Diamagnetism and the Landau bound combined

(a) A particle in the plane has H = Π² + V, where Π = p − A and ħ = 2m = 1. The field curl A is B = r² + 6, and V = r⁶. Enclose its lowest energy E₀ over all angular momenta.
(b) As in (a), with V = 3r⁶.
(c) As in (a), with V = 4r⁶.

Bounds are rounded outwards (lower ones down, upper ones up). Gaps and percentages come from the rounded numbers as printed.

(a) As [Π₁, Π₂] = iB, Π² − B is a square. By the diamagnetic inequality also Π² ≥ div W − W² for any radial field W, with div W = W′ + W/r. Mixing them in shares θ and 1 − θ gives H ≥ U = V + θB + (1 − θ)(div W − W²).

θ = 1 has U = r⁶ + r² + 6, and so E₀ ≥ 6.

θ = 0 with W = r³/3 + 4r/3 has
  U = r⁶ + (−r⁶/9 − 8r⁴/9 − 4r²/9 + 8/3) = 8r⁶/9 − 8r⁴/9 − 4r²/9 + 8/3
  U − 13/6 = 8r⁶/9 − 8r⁴/9 − 4r²/9 + 1/2 = (8/9)r²(r² − 1)² + (8/9)(r² − 3/4)² ≥ 0
so E₀ ≥ 13/6 > 2.166.

θ = 9/10 with W = r³ + 7r/2 has
  U = r⁶ + (9/10)(r² + 6) + (1/10)(−r⁶ − 7r⁴ − 33r²/4 + 7) = 9r⁶/10 − 7r⁴/10 + 3r²/40 + 61/10
  U − 97/16 = 9r⁶/10 − 7r⁴/10 + 3r²/40 + 3/80 = (r² − 1/2)²(9r²/10 + 3/20) + r⁴/20 ≥ 0
so E₀ ≥ 97/16 > 6.062.

Upper bound. Take A azimuthal, of size r³/4 + 3r. Radial states see the potential 17r⁶/16 + 3r⁴/2 + 9r². The state ψ = e^(−ar²/2) has ⟨rⁿ⁺²⟩/⟨rⁿ⟩ = (n + 2)/(2a), and kinetic energy a. So ⟨H⟩ = a + 51/(8a³) + 3/a² + 9/a, which has a minimum near a = 3.50, and a = 7/2 gives E₀ ≤ 7/2 + 51/343 + 12/49 + 18/7 = 4435/686 < 6.466.

So 6.062 ≤ E₀ ≤ 6.466, a gap of 6.4% of ⟨Π²⟩ (6.32). Numerically (uncertified) E₀ ≈ 6.4516. On the same scale the lower bounds 6.000, 2.166 and 6.062 miss it by 7.1%, 68% and 6.2%, and the upper by 0.23%.

(b) θ = 1 has U = 3r⁶ + r² + 6, and so E₀ ≥ 6.

θ = 0 with W = r³ + 3r/2 has
  U = 3r⁶ + (−r⁶ − 3r⁴ + 7r²/4 + 3) = 2r⁶ − 3r⁴ + 7r²/4 + 3
  U − 3 = 2r⁶ − 3r⁴ + 7r²/4 = 2r²(r² − 3/4)² + 5r²/8 ≥ 0
so E₀ ≥ 3.

θ = 9/10 with W = 2r³ + 4r has
  U = 3r⁶ + (9/10)(r² + 6) + (1/10)(−4r⁶ − 16r⁴ − 8r² + 8) = 13r⁶/5 − 8r⁴/5 + r²/10 + 31/5
  U − 49/8 = 13r⁶/5 − 8r⁴/5 + r²/10 + 3/40 = (13/5)r²(r² − 1/3)² + (2/15)(r² − 3/4)² + r²/90 ≥ 0
so E₀ ≥ 49/8 = 6.125.

Upper bound. Take A azimuthal, of size r³/4 + 3r. Radial states see the potential 49r⁶/16 + 3r⁴/2 + 9r². The state ψ = e^(−ar²/2) has ⟨rⁿ⁺²⟩/⟨rⁿ⟩ = (n + 2)/(2a), and kinetic energy a. So ⟨H⟩ = a + 147/(8a³) + 3/a² + 9/a, which has a minimum near a = 3.80, and a = 4 gives E₀ ≤ 4 + 147/512 + 3/16 + 9/4 = 3443/512 < 6.725.

So 6.125 ≤ E₀ ≤ 6.725, a gap of 9.4% of ⟨Π²⟩ (6.38). Numerically (uncertified) E₀ ≈ 6.6765. On the same scale the lower bounds 6.000, 3.000 and 6.125 miss it by 11%, 58% and 8.6%, and the upper by 0.76%.

(c) θ = 1 has U = 4r⁶ + r² + 6, and so E₀ ≥ 6.

θ = 0 with W = 4r³/3 + 5r/3 has
  U = 4r⁶ + (−16r⁶/9 − 40r⁴/9 + 23r²/9 + 10/3) = 20r⁶/9 − 40r⁴/9 + 23r²/9 + 10/3
  U − 10/3 = 20r⁶/9 − 40r⁴/9 + 23r²/9 = (20/9)r²(r² − 1)² + r²/3 ≥ 0
so E₀ ≥ 10/3 > 3.33.

θ = 9/10 with W = 3r³ + 4r has
  U = 4r⁶ + (9/10)(r² + 6) + (1/10)(−9r⁶ − 24r⁴ − 4r² + 8) = 31r⁶/10 − 12r⁴/5 + r²/2 + 31/5
  U − 31/5 = 31r⁶/10 − 12r⁴/5 + r²/2 = (31/10)r²(r² − 12/31)² + 11r²/310 ≥ 0
so E₀ ≥ 31/5 = 6.2.

Upper bound. Take A azimuthal, of size r³/4 + 3r. Radial states see the potential 65r⁶/16 + 3r⁴/2 + 9r². The state ψ = e^(−ar²/2) has ⟨rⁿ⁺²⟩/⟨rⁿ⟩ = (n + 2)/(2a), and kinetic energy a. So ⟨H⟩ = a + 195/(8a³) + 3/a² + 9/a, which has a minimum near a = 3.91, and a = 4 gives E₀ ≤ 4 + 195/512 + 3/16 + 9/4 = 3491/512 < 6.82.

So 6.20 ≤ E₀ ≤ 6.82, a gap of 9.7% of ⟨Π²⟩ (6.41). Numerically (uncertified) E₀ ≈ 6.772. On the same scale the lower bounds 6.00, 3.33 and 6.20 miss it by 12%, 54% and 8.9%, and the upper by 0.75%.